Temple and Schur bounds for Cu₃Ni₂ as a cubane with a dangling site

Sites 1, 2, 3 are Cu²⁺ (s = 1/2); sites 4, 5 are Ni²⁺ (s = 1). H = Σ J Sᵢ·Sⱼ over 7 bonds (model values, cm⁻¹):
J = 40 on 1–4, 2–4, 3–4
J = 30 on 1–2, 1–3, 2–3
J = 8 on 4–5
Bound E(S), the lowest energy of total spin S, and find the ground state's spin.

Bounds are rounded outwards (lower ones down, upper ones up), and the squared elements w and the terms of Schur's sum are rounded up. Errors and differences come from the printed numbers.

With S(…) summing spins, H is H₀ = 30 S₁·S₃ + 30 S(1,3)·S₂ + 40 S(1,2,3)·S₄ plus V = 8 S₄·S₅. If S(1,3), S(1,2,3) and S(1,2,3,4) have spins a, b and c, H₀ has Kambe's levels ε = −5 b(b+1) + 20 c(c+1) − 73.75. Also 8 S₄·S₅ ≥ −8×1×(1 + 1) = −16.

By Weyl, a sector's nth level is at least its nth ε − 16; ρ is this bound for n = 2. Its first Kambe state has ⟨H⟩ = η ≥ E, where each bond of V adds J × projection factors × the dot product of the groups it joins. V's squared elements w to other states follow from 6j symbols, and only nonzero ones are listed. Temple gives E ≥ η − Σw/(ρ − η) if η < ρ. The Schur complement gives E ≥ L if L < ρ and Σ w/(ε − 16 − L) ≤ η − L.

S = 3/2, 7 multiplets: (a, b, c) = (1, 3/2, 1/2) at ε = −77.5, (0, 1/2, 1/2) at −62.5, (1, 1/2, 1/2) at −62.5, (1, 3/2, 3/2) at −17.5, …
  η = −77.5 + 8×(−2/3)×(1/2) = −481/6, between −80.1667 and −80.1666, and ρ = −78.5.
  To (1, 3/2, 3/2) at −17.5: w = 8²×25/18 < 88.889
  Temple: E ≥ −80.1667 − 88.889/1.6666 ≥ −133.51, worse than Weyl's −93.5.
  Schur: L = −82 works, as 88.889/48.5 ≤ 1.8328 ≤ 1.8333.

S = 1/2, 6 multiplets: (a, b, c) = (1, 3/2, 1/2) at ε = −77.5, (0, 1/2, 1/2) at −62.5, (1, 1/2, 1/2) at −62.5, (1, 3/2, 3/2) at −17.5, …
  η = −77.5 + 8×(−2/3)×(−1) = −433/6, between −72.167 and −72.166, and ρ = −78.5.
  To (1, 3/2, 3/2) at −17.5: w = 8²×5/9 < 35.56
  Temple fails, as η ≥ ρ.
  Schur: L = −78.51 works, as 35.56/45.01 ≤ 0.791 ≤ 6.343. Only L < ρ stops L from rising, although V doesn't couple the first state to the second.

Diagonalization certifies −81.60624 ≤ E(3/2) ≤ −81.60623. Errors from that upper end, relative to η − E ≈ −80.1666 + 81.60623 = 1.43963, with Schur and Ritz keeping the lowest Kambe states exactly:
  Weyl: ≥ −93.5 (826%)
  Temple: ≥ −133.51 (3605%)
  1 to 3 states: ≥ −82 (27%), ≤ −80.1666 (100%)
  6 states: ≥ −81.60641 (0.013%), ≤ −81.6011 (0.36%)
Second-order perturbation theory, −80.1666 − 88.889/60 ≈ −81.648, is too low by 2.9% of η − E.

For other spins Weyl gives E(5/2) ≥ −33.5 from (1, 3/2, 3/2), E(7/2) ≥ 66.5 from (1, 3/2, 5/2). So S = 3/2 is lowest, by between −78.51 + 81.60623 = 3.09623 and −72.166 + 81.60624 = 9.44024 cm⁻¹.